Borromean windows of AABB and its parts, in two-Yukawa wells

Particles move in the three-dimensional continuum at zero total momentum, with H = Σkᵢpᵢ² + gΣxᵢⱼ v(rᵢⱼ), p = −i∇ and v(r) = exp(−2r)/r − exp(−r)/r. Here k = ħ²/2m is 1 for A and 1/10 for B, and x is 1.5 for AA, 1 for AB and 0 for BB. Like particles are bosons. For AAB, ABB and AABB, numbered as written, bound the critical g above which H has negative spectrum. Which can be bound while none of their parts is?

Bounds are rounded outwards (lower ones down, upper ones up), which can only narrow a proved window. The table's ratios come from the printed bounds, and are also rounded outwards.

Counting nodes at zero energy shows that p² + gv first binds at g₀ ∈ [2.9232, 2.9233]. So a pair binds at g₀(kᵢ + kⱼ)/x, which is in [3.897, 3.898] for AA and [3.215, 3.216] for AB.
If the kinetic energy T is at least Σaᵢⱼpᵢⱼ², with each pᵢⱼ conjugate to rᵢⱼ, then H ≥ 0 for g ≤ g₀ min(a/x). The naive shares (kᵢ + kⱼ)/(number of bodies − 1) drop each pair's overall motion, and Hall and Post's (kᵢ + kⱼ)(mᵢ + mⱼ)/Σm do not. Better still, take a simplex with squared edges Dᵢⱼ, put (Dⱼₗ − Dᵢₗ)/2Dᵢⱼ of each spectator's pₗ into pᵢⱼ, match T whenever pᵢ = −pⱼ and the rest vanish, and tune D until a is nearly proportional to x. Shares and their equations are exact rationals, used unrounded, and decimals of a/x are rounded down. In the other direction, a trial state has negative energy above g = ⟨T⟩/⟨−Σxv⟩.

AAB. For AA and AB, the naive a/x = (2/3, 11/20) gives 1.607, and Hall and Post's (2/9, 1.008) gives only 0.649. Edges D₁₂ = 67 and D₁₃ = 45 give p₁₂ = (p₁ − p₂)/2 and p₁₃ = (p₁ − p₃)/2 − (11/45)p₂. Matching needs
a₁₂ + 1.1084 a₁₃ ≈ 2
(1/4) a₁₂ + 1.0653 a₁₃ ≈ 1.1
so T ≈ 1.156 p₁₂² + 0.7612 (p₁₃² + p₂₃²). Now a/x ≥ (0.7708, 0.7612), and nothing binds up to 2.225. A Gaussian with ⟨r²⟩ ≈ (10.6, 7.28) has ⟨T⟩ ≤ 0.7156 and ⟨Σxv⟩ ≤ −0.2093, so its energy is negative from g = 3.420.

ABB. For AB, the naive a/x = 11/20 gives 1.607, and Hall and Post's 0.5761 gives 1.684. Edges D₁₂ = 14 and D₂₃ = 10 give p₁₂ = (p₁ − p₂)/2 − (1/7)p₃ and p₂₃ = (p₂ − p₃)/2. Matching needs
1.4133 a₁₂ + (1/4) a₂₃ ≈ 1.1
(25/98) a₁₂ + a₂₃ = 0.2
so T ≈ 0.7781 (p₁₂² + p₁₃²) + 0.001512 p₂₃². Now a/x ≥ 0.7780, and nothing binds up to 2.274. A Gaussian with ⟨r²⟩ ≈ (8.26, 5.92) has ⟨T⟩ ≤ 0.4247 and ⟨Σxv⟩ ≤ −0.1223, so its energy is negative from g = 3.473.

AABB. For AA and AB, the naive a/x = (4/9, 11/30) gives 1.071, and Hall and Post's (4/33, 11/20) gives only 0.354. Edges D₁₂ = 60, D₁₃ = 42 and D₃₄ = 25 give p₁₂ = (p₁ − p₂)/2, p₁₃ = (p₁ − p₃)/2 − (3/14)p₂ − (17/84)p₄ and p₃₄ = (p₃ − p₄)/2. Matching needs
a₁₂ + (100/49) a₁₃ = 2
(1/4) a₁₂ + 1.5751 a₁₃ + (1/4) a₃₄ ≈ 1.1
0.3543 a₁₃ + a₃₄ ≈ 0.2
so T ≈ 0.8503 p₁₂² + 0.5633 (p₁₃² + p₁₄² + p₂₃² + p₂₄²) + 0.0004064 p₃₄². Now a/x ≥ (0.5668, 0.5633), and nothing binds up to 1.646. A Gaussian with ⟨r²⟩ ≈ (10.9, 7.69, 4.61) has ⟨T⟩ ≤ 0.8355 and ⟨Σxv⟩ ≤ −0.3317, so its energy is negative from g = 2.519.

Sums of correlated Gaussians (their number and time in brackets) give upper bounds. The last column is the critical g relative to the g at which one of the cluster's pairs first binds, so it is at most 1.
cluster | critical g ≥ | ≤, small basis | ≤, large basis | ratio
AAB | 2.225 | 2.708 (8, 0.2 s) | 2.689 (32, 2.4 s) | [0.691, 0.837]
ABB | 2.274 | 2.716 (8, 0.2 s) | 2.708 (32, 1.5 s) | [0.707, 0.843]
AABB | 1.646 | 2.112 (10, 0.8 s) | 2.105 (48, 20 s) | [0.511, 0.655]
AAB is bound with no bound part for 2.689 < g ≤ 3.215. ABB is bound with no bound part for 2.708 < g ≤ 3.215. AABB is bound with no bound part for 2.105 < g ≤ 2.225.